LiH³⁺ at a bond length of 2.5, lowest δ state: a short moment bootstrap, with its complete proof

An electron moves around two fixed nuclei on the z axis: A, of charge 3, at z = −1.25, and B, of charge 1, at z = 1.25. Its distances are a from A and b from B. E is the lowest level with angular momentum 2 about the z axis. In atomic units, without the constant Coulomb energy between A and B,
  H = −∇²/2 + V, with V = −3/a − 1/b.
A large variational calculation gives a computed E, which guides the searches but is not used in the proofs. The task is to bound E from both sides without a basis set, by a proof that can be checked by hand.

Use the prolate spheroidal coordinates λ = 2(a + b)/5 and μ = 2(a − b)/5, and let p = λ² − μ², so that λ ≥ 1, −1 ≤ μ ≤ 1 and V = 8μ/(5p) − 16λ/(5p). The lowest state is unique and has no nodes beyond those that its symmetry forces, so it is χ times a function of λ and μ, where χ = (x + iy)². As ∇²χ = 0, ∇²(χf) = χΔf, where Δf = ∇²f + 2∇χ·∇f/χ. Then
  |∇λ|² = 16(λ² − 1)/(25p), |∇μ|² = 16(1 − μ²)/(25p), ∇λ·∇μ = 0, Δλ = 96λ/(25p), Δμ = −96μ/(25p).

Let ψ be the lowest state, ⟨X⟩ the mean of X with weight |ψ|², and g = ∇ ln(ψ/χ). For any function f, ⟨f(H − E)⟩ = 0, which after integrating by parts reads
  ⟨f|g|²/2 + f(V − E) − Δf/4⟩ = 0.
For any vector field Y, integrating by parts gives
  ⟨Y·g + div Y/2⟩ = 0,
where div includes the weight |χ|², so that div(h∇v) = ∇h·∇v + hΔv. Here Y and ∇f must stay bounded near the charges, have no jumps, and grow at most like a power, so that no boundary term is left. The bootstrap keeps a few of these identities, forgets that they come from a wave function, and allows any probability distribution of the configuration and of g that satisfies them. The bound is the lowest energy of any allowed distribution. An identity that this distribution already satisfies can't improve it alone. One that it violates may not either, if other distributions tie with it. To prove a bound, add the identities with multipliers, so that f and Y become sums. Completing the square in g gives
  ⟨f(V − E) − Δf/4 + div Y/2 − |Y|²/(2f)⟩ ≤ 0, provided that f ≥ 0.
So if the function in these brackets is nowhere negative with E₀ in place of E, then (E − E₀)⟨f⟩ ≥ 0, and E ≥ E₀. “Proved” means that this was verified rigorously for all configurations by Bernstein subdivision. Proved bounds are rounded outwards, the window comes from the printed bounds, and its percentage is rounded up. Limits are for ε → 0⁺, and a vanishing probability can still add to a mean that is large there. The distributions are rounded, so they meet even the kept identities only to within about 3% of their terms.

Each round scans a list of 18 simple identities for single additions, taking each f with its matching Y. It also looks for groups, by adding all the identities up to some degree and, if they gain, dropping the least useful in turn. It sets aside additions that gain too little, are numerically doubtful, or would bring more than 6 new identities or 11 in all. Of the rest it keeps the one with the largest estimate of ln(old gap/new gap)/(n + 1), even if another has a better bound. Here n is the number of identities added, and the gap is to the computed E. Any other additions shown are picked afterwards, and only if their bounds are worse and don't nearly tie. The tests on the distributions also come afterwards, and play no part in the choice.

Start with (1) and (2):
  (1) f = 1: ⟨|g|²⟩/2 + 8⟨μ/p⟩/5 − 16⟨λ/p⟩/5 − E = 0.
  (2) Y = ∇λ: ⟨∇λ·g⟩ + 48⟨λ/p⟩/25 = 0.
With f = 1 and Y = 2.5∇λ, E ≥ −2 is proved.
The allowed distribution with the lowest energy is about this one (computed), which no wave function has:
  probability 1 at λ = 1/ε + 1, μ = 0 (far away, in the midplane), with g = −2.5∇λ
  probability 1.7ε at λ = 1, μ = ε − 1 (at A), with g = −2.5∇λ

Round 1. Some of the candidate identities, tested on this distribution with E = −2:
  (3) f = μ: ⟨μ|g|²⟩/2 + 24⟨μ/p⟩/25 − 16⟨λμ/p⟩/5 + 8⟨μ²/p⟩/5 − E⟨μ⟩ = 0.
    Here the left side is 0 − 0.82 + 2.72 + 1.36 + 0 ≈ 3.26.
  (4) Y = μ∇λ: ⟨μ∇λ·g⟩ + 48⟨λμ/p⟩/25 = 0.
    Here the left side is 0 − 1.63 ≈ −1.63.
  (5) Y = ∇μ: ⟨∇μ·g⟩ − 48⟨μ/p⟩/25 = 0.
    Here the left side is 0 + 1.63 ≈ 1.63.
  (6) Y = μ∇μ: ⟨μ∇μ·g⟩ + 8⟨1/p⟩/25 − 56⟨μ²/p⟩/25 = 0.
    Here the left side is 0 + 0.27 − 1.90 ≈ −1.63.
Adding identities to those kept so far would give (computed):
  (3) and (4): E ≥ −1.673
  (5): E ≥ −0.889
  (4): no gain (meaning under about 1% of what is left to gain)
  (6): E ≥ −0.873
  (5) and (6): E ≥ −0.788
Keep (5) and (6). The optimum is near f = 1 and Y = 1.5∇λ + (0.866 − 0.264μ)∇μ.
The search goes on, and adds identities in four more rounds. A short proof is then sought for each round in turn, from the last back, and this is the latest round that gives one. The best bound proved along the way, by Bernstein subdivision, is E ≥ −0.77938, with f = 1 + 0.0037λ² − 0.03μ² and Y = (1.4073 + 0.0523λ − 0.0486μ²)∇λ + (0.8857 − 0.2676μ + 0.003λ² − 0.08μ²)∇μ.

For a short proof, settle for E₀ = −0.79. Try larger and larger scales for the multipliers, rounding them to whole numbers one at a time and optimizing the rest again. The shortest proof found has f = 22 and Y = 33∇λ + (19 − 6μ)∇μ. Then
  Δf = 0
  div Y = −96(1 − 33λ + 19μ − 7μ²)/(25p)
  |Y|² = 17424(λ² − 1)/(25p) + 16(1 − μ²)(19 − 6μ)²/(25p)
  U = f(V − E₀) − Δf/4 + div Y/2 = 0.02(869p − 32(3 + 11λ + 2μ − 21μ²))/p
No term of f is negative, so it remains to show that 2fU ≥ |Y|². Multiply by D = 25(λ² − μ²), which is positive:
  2DU = −96 − 352λ − 64μ + 869λ² − 197μ²
  D|Y|² = −11648 − 3648μ + 17424λ² − 5200μ² + 3648μ³ − 576μ⁴
  N = D(2fU − |Y|²) = 9536 − 7744λ + 2240μ + 1694λ² + 866μ² − 3648μ³ + 576μ⁴
N/(Df²) is lowest near λ = 2.3, μ = −0.37, so try simple squares, including some that are small there, along with factors that can't be negative in any configuration, and choose among them by linear programming:
  N = 242(5 − 2λ)² + 57(1 − μ)(3 + 8μ)² + 726(2 − λ)² + 17(1 + μ) + 23(1 − μ²)² + 29 + 553μ⁴
In the final forms, every term is a product of squares and of factors that are nonnegative in the allowed ranges, so N ≥ 0 everywhere, and E ≥ −0.79.

For an upper bound, try ψ = χP exp(−S), with S = αλ and P a polynomial. With the parameters optimized (computed), a constant polynomial gives −0.7399.
For one more term in it, 10 candidates are tried. The best, and a few of those that do clearly worse, would give:
  μ: −0.7736
  λμ: −0.7676
  λ: −0.7400
  μ⁴: −0.7404
  μ²: −0.7405
Keep μ.
The other nine are tried for the next term, and are listed in the same way:
  μ²: −0.7783
  λ: −0.7736
  μ⁴: −0.7770
Keep μ².

Take S = 3λ/2 and P = 7 − 7μ + 4μ². By the variational principle E ≤ ⟨WP² + |∇P|²/2⟩/⟨P²⟩, where ⟨X⟩ is now the mean of X with weight |χ|² exp(−2S). Here
  W = V + ΔS/2 − |∇S|²/2 = 2(9 − 4λ + 20μ − 9λ²)/(25p)
  P² = 49 − 98μ + 105μ² − 56μ³ + 16μ⁴
  |∇P|²/2 = 8(49 − 112μ + 15μ² + 112μ³ − 64μ⁴)/(25p)
The volume element times |χ|² is proportional to (1 − μ²)²(λ² − 1)²(λ² − μ²), with μ from −1 to 1 and λ from 1 to ∞. Every integrand is then a polynomial times exp(−kλ), and the integrals Aₙ of λⁿ exp(−kλ) obey Aₙ = A₀ + nAₙ₋₁/k.
With the exact means, ⟨P²⟩ ≈ 64.182 and ⟨WP² + |∇P|²/2⟩ ≈ −49.946, which proves E ≤ −0.7781.

Together, −0.79 ≤ E ≤ −0.7781, a window of 0.0119. The continuum for this symmetry starts at 0, so the state is bound, and the window is at most 1.6% of its binding energy.